Effective mass along ∇x from the ground state's density, in an oblique lattice with plane group p1

In the infinite continuum, H = −∇² + (∇²√ρ)/√ρ has ground state √ρ, where

ρ = 1 − 0.15 C₁ − 0.35 C₂ + 0.5 C₃
C₁ = cos x
C₂ = cos y
C₃ = sin(x − y)

The coordinates are the phases of the reciprocal basis vectors, in which ∇² = ∂x² + 0.5∂x∂y + 1.25∂y². For small k along ∇x the lowest band is φ|k|². Bound φ = m/m*, which is also a mean-field condensate's superfluid fraction at this density.

Bounds are rounded outwards (lower ones down, upper ones up). Percentages come from the printed numbers.

For periodic u, the state √ρ exp(iκ(x + u)) has energy κ²J, where J = ⟨ρ|∇(x + u)|²⟩ is a mean over the cell. The best u is exact to order κ², so φ = min J. Subdividing the cell proves 0.1 ≤ ρ ≤ 1.9, so φ ≥ 0.1. By Cauchy–Schwarz, any conserved current also gives a lower bound. A uniform one gives φ ≥ 1/⟨1/ρ⟩ ≥ 0.69. At fixed x, ρ averages to 1 − 0.15 cos x, so the best u(x) gives the harmonic mean of that, φ ≤ 0.989.

Any u has a residual r = ∇·ρ∇(x + u), and correcting it would lower J by exactly ⟨r (−∇·ρ∇)⁻¹ r⟩. Replacing ρ there by its extremes puts the minimum between J − R/0.1 and J − R/1.9, where R = ⟨r (−∇²)⁻¹ r⟩. These twelve waves are needed, with −∇²f = tf:

wave | t | mean square
f₁ = sin x | 1 | 1/2
f₂ = sin y | 1.25 | 1/2
f₃ = cos(x − y) | 1.75 | 1/2
f₄ = cos x | 1 | 1/2
f₅ = cos y | 1.25 | 1/2
f₆ = sin(x − y) | 1.75 | 1/2
f₇ = sin(x + y) | 2.75 | 1/2
f₈ = sin 2x | 4 | 1/2
f₉ = cos(2x − y) | 4.25 | 1/2
f₁₀ = cos(x − 2y) | 5 | 1/2
f₁₁ = sin 2y | 5 | 1/2
f₁₂ = sin(2x − 2y) | 7 | 1/2

∇x·∇C₁ = −f₁, ∇x·∇C₂ = −0.25 f₂ and ∇x·∇C₃ = 0.75 f₃. So u = 0 has r = 0.15 f₁ + 0.0875 f₂ + 0.375 f₃ and R = 0.15²×(1/2)/1 + 0.0875²×(1/2)/1.25 + 0.375²×(1/2)/1.75 ≈ 0.05449, giving 0.455 ≤ φ ≤ 0.972, which gains nothing from below. Next vary u in f₁, f₂ and f₃.

−∇·(C₁∇f₁) = f₈
−∇·(C₂∇f₁) = (3/8) f₆ + (5/8) f₇
−∇·(C₃∇f₁) = (1/8) f₅ − (7/8) f₉
−∇·(C₁∇f₂) = −(1/2) f₆ + (3/4) f₇
−∇·(C₂∇f₂) = (5/4) f₁₁
−∇·(C₃∇f₂) = −(1/8) f₄ + (9/8) f₁₀
−∇·(C₁∇f₃) = (1/2) f₅ + (5/4) f₉
−∇·(C₂∇f₃) = (3/8) f₄ + (11/8) f₁₀
−∇·(C₃∇f₃) = (7/4) f₁₂

With coefficients c₁, c₂ and c₃, J = 1 − 0.15 c₁ − 0.0875 c₂ − 0.375 c₃ + 0.5 c₁² + 0.625 c₂² + 0.875 c₃². Near its minimum, u = 0.15 f₁ + 0.07 f₂ + 0.21 f₃ has J ≈ 0.9455 and
r = 0.0075 f₃ + 0.0319375 f₄ + 0.006375 f₅ + 0.0144375 f₆ + 0.0406875 f₇ + 0.0225 f₈ + 0.105 f₉ + 0.0616875 f₁₀ + 0.030625 f₁₁ − 0.18375 f₁₂.
Then R ≈ 0.00515 (its largest parts being 47% from f₁₂, 25% from f₉ and 9.9% from f₄), so 0.894 ≤ φ ≤ 0.943. The best u has the symmetry of ∇x·∇ρ, and all such waves up to a cutoff give:

symmetrized waves in u | J ≤ | φ ≥ | φ ≤ | width/(1 − φ) | time
6 with t ≤ 1.75 | 0.945 | 0.896 | 0.943 | 75% | 0.6 ms
16 with t ≤ 5 | 0.943 | 0.911 | 0.941 | 48% | 0.4 ms
38 with t ≤ 12.25 | 0.9384 | 0.9342 | 0.9382 | 6.4% | 0.7 ms
86 with t ≤ 29.75 | 0.93772 | 0.93725 | 0.93770 | 0.72% | 1 ms
192 with t ≤ 65.75 | 0.937628 | 0.937591 | 0.937626 | 0.056% | 2 ms
424 with t ≤ 146.75 | 0.93761957 | 0.93761864 | 0.93761952 | 0.0014% | 6 ms

So 1.0665306 ≤ m*/m ≤ 1.0665317. Second order in ρ − 1 gives 1 − 0.05449, which is provably too high, by about 13% of 1 − φ. Along ∇y, φ lies in [0.8571, 0.8572], so that direction is heavier.

Changing the modulation gives:

ρ | second order | certified φ
1 − 0.075 C₁ − 0.175 C₂ + 0.25 C₃ | 0.9864 | [0.9860, 0.9861]
1 − 0.35 C₂ + 0.5 C₃ | 0.9568 | [0.9517, 0.9518]
1 − 0.15 C₁ + 0.5 C₃ | 0.9486 | [0.9438, 0.9439]
1 − 0.15 C₁ − 0.35 C₂ | 0.9857 | [0.9851, 0.9852]